Delsarte–Yudin bounds for 15 particles on a circle with the attractive–repulsive power law r³ − 5r

N = 15 classical particles lie on the unit circle in ℝ², and r is the chord between two. The energy E sums r³ − 5r over all 105 pairs, and E₀ is its minimum. Particles may coincide.

Bounds, including those on the energy's second difference in N, are rounded outwards (lower ones down, upper ones up). Gaps and the slack on the trial come from the printed bounds, and shares of the slack are rounded so that they add up.

Write r³ − 5r as f(t), with t = x·y = 1 − r²/2. For a pair at the angle θ put P_k(t) = cos kθ. By the addition theorem, each structure factor S_k = 1 + (2/15) Σ_pairs P_k(t) is a sum of squares. For h = Σ c_k P_k,
E = 112.5 c₀ − 7.5 h(1) + Σ_pairs (f − h) + 7.5 Σ_(k≥1) c_k S_k,
so E₀ ≥ 112.5 c₀ − 7.5 h(1) if h ≤ f and c₁, c₂, … ≥ 0. Numerically f = −2.97 + 0.170 P₁ + 1.43 P₂ + 0.428 P₃ + 0.220 P₄ + 0.135 P₅ + 0.0922 P₆ + 0.0670 P₇ + 0.0509 P₈ + … No coefficient with 1 ≤ k ≤ 20 is below −10⁻⁵.

Linear programs find h, and interval arithmetic proves h ≤ f. The dual optimum (uncertified) gives a particle w partners at each contact point t, and its first negative S_k shows the least degree worth trying next.
degree | t (w) with w ≥ 0.01 | f(t) | lower bound | next S_k ≤ −0.002 (k ≤ 30) | seconds
1 | 0.167 (14) | −4.303 | −452 | S₂ = −12 | 0.03
2 | −1 (0.42), 0.669 (13.6) | −2, −3.53 | −365.8 | S₃ = −10 | 0.03
3 | −0.579 (4.9), 0.731 (9.1) | −3.273, −3.273 | −343.7 | S₄ = −12 | 0.04
4 | −1 (2.3), −0.281 (5.5), 0.777 (6.2) | −2, −3.902, −3.041 | −336.48 | S₅ = −13 | 0.03
5 | −0.871 (4.9), −0.036 (4.8), 0.806 (4.3) | −2.434, −4.215, −2.873 | −334.04 | S₆ = −12 | 0.04
7 | −0.927 (3.7), −0.404 (3.7), 0.336 (3.6), 0.869 (3.1) | −2.25, −3.673, −4.232, −2.425 | −332.293 | S₈ = −11 | 0.05
9 | −0.953 (2.9), −0.604 (2.9), −0.038 (2.9), 0.53 (2.8), 0.898 (2.5) | −2.162, −3.21, −4.213, −3.936, −2.166 | −331.775 | S₁₀ = −10 | 0.06
12 | −1 (1.1), …, −0.181 (2.2), 0.269 (2.1), 0.658 (2.1), 0.913 (2) | −2, …, −4.054, −4.278, −3.57, −2.013 | −331.60286 | S₁₃ = −5.0 | 0.05
30 | −0.978 (2), …, −0.105 (2), 0.309 (2), 0.669 (2), 0.914 (2) | −2.076, …, −4.148, −4.253, −3.53, −2.002 | −331.596187 | – | 0.1

The best of 300 descents has, numerically, the same distances around every particle. Its pairs lie at t = −0.978 (×15), −0.809 (×15), −1/2 (×15), −0.105 (×15), 0.309 (×15), 0.669 (×15), 0.914 (×15), where f = −2.076, −2.629, −3.464, −4.148, −4.253, −3.529, −2.007 (at the unrounded t). Its S_k start 0, 0, 0, 0, 0, 0, 0, 0. Its verified energy gives −331.596187 ≤ E₀ ≤ −331.596186. Random positions average −311.94, so the correlation energy (the amount that the upper bound saves) is 19.66. Relative to the correlation energy, the gap is 612% at degree 1, 174% at 2, 62% at 3, 25% at 4, 12% at 5, 3.5% at 7, 0.91% at 9, 0.034% at 12 and under 0.0001% at 30.

A short certificate is exactly
h = −3.00486 + 0.1044 P₁ + 1.3684 P₂ + 0.3691 P₃ + 0.1638 P₄ + 0.0831 P₅ + 0.0437 P₆ + 0.0224 P₇ + 0.0104 P₈ + 0.0036 P₉,
with h ≤ f proved on 28 subintervals. It has h(1) = −0.83596 against f(1) = 0, so E₀ ≥ −331.778. Its slack on the trial is 0.182. From unrounded values, the S_k supply under 0.1% of that. The table shares out the rest, assigning the trial's pairs to the nearest local minimum of f − h.
t | P₁, P₂, P₃, P₄, P₅, P₆, P₇, P₈, P₉ | f | h | pairs | share of slack
−0.954 | −0.954, 0.82, −0.611, 0.346, −0.048, −0.253, 0.532, −0.761, 0.921 | −2.15874 | −2.15875 | 30 | 13.0%
−0.607 | −0.607, −0.263, 0.926, −0.862, 0.12, 0.716, −0.989, 0.485, 0.401 | −3.20188 | −3.20188 | 15 | 5.1%
−0.037 | −0.037, −0.997, 0.111, 0.989, −0.184, −0.975, 0.256, 0.956, −0.327 | −4.21385 | −4.21388 | 15 | 2.4%
0.53 | 0.53, −0.438, −0.994, −0.616, 0.342, 0.978, 0.695, −0.241, −0.951 | −3.93632 | −3.93636 | 30 | 66.3%
0.898 | 0.898, 0.613, 0.203, −0.249, −0.65, −0.918, −0.999, −0.876, −0.575 | −2.16618 | −2.16619 | 15 | 13.2%

The same h gives E₀ ≥ −1.50243N² + 0.41798N for every N.
N | lower | upper
13 | −248.4770 | −248.4074
14 | −288.625 | −288.516
15 | −331.778 | −331.596186
16 | −377.935 | −377.646
17 | −427.097 | −426.667
With the best bounds for 15, this puts E₀(16) − 2E₀(15) + E₀(14) between −3.37 and −2.96.